Stark shift of maleimide at 40 kV/cm

Treat maleimide (SMILES O=C1C=CC(=O)N1) as a rigid rotor with principal axes a, b and c, ignoring nuclear spin. Its calculated dipole (B3LYP/def2-SVPD) is 1.67 D along the b axis. With no angular momentum about the field, a state is a function of the field's direction n = (x, y, z) in the frame (a, b, c). In GHz, with its rounded rotational constants, a coupling of 0.5034 per D·kV/cm and L = −i n×∇ on the unit sphere,

H = 6.8 L_x² + 2.35 L_y² + 1.75 L_z² − 33.6y.

Bound its lowest eigenvalue E, and how well 40 kV/cm orients the dipole. All claims are about this model, not about experiment.

Bounds, including derived ones and any figure marked "at least", are rounded outwards (lower ones down, upper ones up). Gaps and percentages come from the printed bounds.

The field term alone gives E ≥ −33.6. To use the kinetic energy, take Barta's bound E ≥ min Hψ/ψ with ψ = exp(k·n). The linear part of this local energy is (8.55k_y − 33.6)y, when k_x = k_z = 0, and the rest is −6.8(n×k)_x² − 2.35(n×k)_y² − 1.75(n×k)_z². Cancelling the linear part, with k ≈ (0, 3.93, 0), proves E ≥ −105.1, worse than before. The better choice k = (0, 1.4, 0) has

Hψ/ψ ≈ −21.63y − 3.43x² − 13.328z².

Add 13.33(x² + y² + z² − 1), which is zero, and complete the squares:

9.9x² + 13.33(y − 0.8113)² + 0.002z² − 22.105.

Done in exact fractions, this gives E ≥ −22.11.

From above, k = (0, 2, 0) has |⟨n⟩| = coth 2|k| − 1/(2|k|) = 0.750671, with |k| = 2.00000, and energy (0.750671/2.00000)(4.275·2² − 33.6·2). Hence E ≤ −18.80.

For a convergent ladder, keep the spherical harmonics up to J, and within the rest replace the field term by its minimum, −33.6. That lowers H and leaves only shell J + 1 coupled; higher shells lie above 1.75(J + 2)(J + 3) − 33.6. At J = 0 the coupled levels solve E = −33.6²/[3(−25.05 − E)], the rest of shell 1 lies at −29.50 and −24.45, and the bound is the least of all these.

J | lower | Ritz (upper) | gap/|E| | time
0 | −36 | 0 | 188% | 5 ms
1 | −28 | −15 | 68% | 5 ms
2 | −20.5 | −18.6 | 9.9% | 6 ms
3 | −19.232 | −19.141 | 0.47% | 8 ms
4 | −19.1845 | −19.1810 | 0.018% | 8 ms
5 | −19.183153 | −19.183064 | 0.00046% | 9 ms
6 | −19.183126 | −19.183124 | 1.0×10⁻⁵% | 10 ms

So the exponentials miss E by 15% from below and 2.0% from above, and the ladder passes them at J = 2 and J = 3. Second-order perturbation theory, −(33.6²/8.55)/3 = −44.0, is too low by at least 24. Harmonic libration about the field, with quanta 10.84 and 21.38, gives half their sum less 33.6, or −17.49, too high by at least 1.6.

E is concave in the field, and its slope against the relative field is −33.6⟨cos⟩, for the angle between dipole and field. At 39.6 and 40.4 kV/cm it is at least −18.92888 and −19.4378, against at most −19.18312 midway. So (−18.92888 + 19.18312)/0.01 ≤ 33.6⟨cos⟩ ≤ (−19.18312 + 19.4378)/0.01, and for maleimide ⟨cos⟩ lies in [0.7566, 0.7580]. The next eigenvalue of this H, 4.1 above E without a field, lies in [−8.721456, −8.721423] by the last row's matrices, which is 10.4616 to 10.4618 above it.

Gaps and ratios use the printed bounds unless stated. Intermediate decimals and uncertified values are each rounded from full precision. The comparisons with E use the table's best bounds, which are tighter than the worked exponentials'.